Pairing of 51 active spin-½ atoms in shells of a 2:1 oblate trap: quasi-spin bounds

Above three frozen levels, the model keeps four levels at ε = 0, 1, 2, 3 (in model units), with room for 6, 9, 12, 16 time-reversed pairs. Of the 51 spin-½ atoms, one in level 4 stays unpaired (seniority 1), and its fixed energy 3 is left out. With p_j pairs in level j, and S₊ = Σ S_j₊ creating a pair in any state,
H = 2 p₂ + 4 p₃ + 6 p₄ − G S₊S₋, G = 0.04.
Bound the lowest energy E in this sector.

Bounds are rounded outwards (lower ones down, upper ones up), and the terms that go into them to the safe side. Gaps come from the printed numbers, unless stated otherwise.

Blocking leaves Ω = 6, 9, 12, 15 places for 25 pairs. The levels are quasi-spins 3, 9/2, 6, 15/2, with S_j₊S_j₋ = p_j(Ω_j − p_j + 1). The Fermi sea p = (6, 9, 10, 0) gives E ≤ 58 − 0.04·(6·1 + 9·1 + 10·3) = 56.2. The total quasi-spin is ≤ 21, so its Casimir gives S₊S₋ ≤ 25·18 = 450 and E ≥ 58 − 0.04·450 = 40. The state φ that attains 450 fills each level to 25/42, and has energy (25/42)·156 − 18 ≤ 74.858.

Schur complement. The state φ draws 25 of 42 places without replacement, so its energy variance is (25·17/41)·[768/42 − (156/42)²] ≤ 46.5406. Orthogonal to φ the quasi-spin is ≤ 20, so S₊S₋ ≤ 24·17 and H ≥ 58 − 0.04·408 = 41.68. With φ's energy rounded down, the lower root of (74.8571 − E)(41.68 − E) = 46.5406 gives E ≥ 40.331.

Pair vibrations (RPA). Close the lowest three levels, with 27 pairs and energy 66. Let b = S_j₋/√Ω_j above and S_j₊/√Ω_j below. Then b†b is at most the number of excitations and [b, b†] ≤ 1, so Bogoliubov's sum of squares for true bosons, if stable, still bounds H from below. Give the bosons the coupling 0.032, and bound the other 0.008 of G by the Casimir. The modes solve
6/z + 9/(z − 2) + 12/(z − 4) + 15/(6 − z) = 1/0.032.
At z = 4.9143 the left side is at most 1.22093 + 3.08823 + 13.12480 + 13.81598 < 1/0.032, so this chemical potential is stable, and the roots below that are ≤ 0.1635, 2.285 and 4.9143. Their shifts from the closed levels give the zero-point energy, and the two missing pairs count at the chemical potential, so E ≥ 66 − 2·4.9143 − (0.1635 − 0) − (2.285 − 2) − (4.9143 − 4) − 0.008·450 ≥ 51.208.

Two-level pieces. Write H as a sum of three pieces, each with one step of the spectrum and a share of G, so that E is at least the sum of their minima. With q pairs above level k, a piece is tridiagonal in q, for two quasi-spins that Perron–Frobenius makes maximal.
k | piece | quasi-spins | q | lowest ≥
1 | 2 q − 0.0004 S₊S₋ | 3, 18 | 19 to 25 | 37.8606
2 | 2 q − 0.0084 S₊S₋ | 15/2, 27/2 | 10 to 25 | 18.2542
3 | 2 q − 0.0312 S₊S₋ | 27/2, 15/2 | 0 to 15 | −3.7243
Piece 1 has diagonal (37.8608, 39.86, 41.8608, 43.8632, 45.8672, 47.8728, 49.88) and off-diagonal −0.0004·(√2040, √3360, √3960, √3864, √3120, √1800). Shifted by −37.8606, its pivots are 0.000200, 0.367, 4.00, 6.00, 8.01, 10.0, 12 > 0.
Summing all three, E ≥ 52.390.

Cauchy–Schwarz. Here the hole ordering S₊S₋ = S₋S₊ + 8 does better. With weights w = 0.05, 0.13, 0.41, 0.41 of sum 1, S₋S₊ ≤ Σ S_j₋S_j₊/w_j, so H ≥ Σ f_j(p_j) − 0.32 with convex f_j:
f₁ = −(0.04/0.05)(p + 1)(6 − p), increments −3.200, −1.600, 0, 1.600, 3.200, 4.800
f₂ = 2 p − (0.04/0.13)(p + 1)(9 − p), increments −0.154, 0.462, 1.077, 1.692, …, 4.769
f₃ = 4 p − (0.04/0.41)(p + 1)(12 − p), increments 3.024, 3.220, 3.415, 3.610, …, 5.171
f₄ = 6 p − (0.04/0.41)(p + 1)(15 − p), increments 4.732, 4.927, 5.122, 5.317, …, 7.463
The 25 smallest increments end at 4.780 (next: 4.800) and give p = (5, 9, 10, 1), so E ≥ −4.8 + 18 + 37.8536 + 3.2682 − 0.32 ≥ 54.001.

The projected BCS state (S₁₊ + 0.58 S₂₊ + 0.19 S₃₊ + 0.031 S₄₊)²⁵|blocked⟩/25! has a squared norm of about 5.75×10⁻¹⁷, the t²⁵ coefficient of (1 + t)⁶ (1 + 0.3364 t)⁹ (1 + 0.0361 t)¹² (1 + 0.000961 t)¹⁵. It has ⟨p⟩ ≈ 5.94, 8.74, 9.28, 1.04 and, from unrounded values, Σ 2ε_j⟨p_j⟩ ≤ 60.82842 and ⟨S₊S₋⟩ ≥ 149.74181, so E ≤ 60.82842 − 0.04·149.74181 ≤ 54.8388. Barta's least and greatest local energies Hψ/ψ for a converged ψ > 0 (696 components, 40 ms) give 54.7997 ≤ E ≤ 54.7998, with ⟨p⟩ ≈ 5.94, 8.75, 9.27, 1.05. That upper bound is a gain of 1.4002 on the sea, of which this projected state misses 2.8%.

The column G = 0.04 gives the gap from each lower bound above to 54.7998, as a share of that gain. The other two use their own gains, and retuned, unrounded bounds.
method | G = 0.01 | G = 0.04 | G = 0.16 | time
Casimir | 8574% | 1057% | 77% | <1 ms
Schur | 10463% | 1033% | 63% | <1 ms
bosons | 146% | 257% | 47% | 70 ms
two-level pieces | 691% | 172% | 8.0% | 50 ms
Cauchy–Schwarz | 770% | 57% | 18% | 60 ms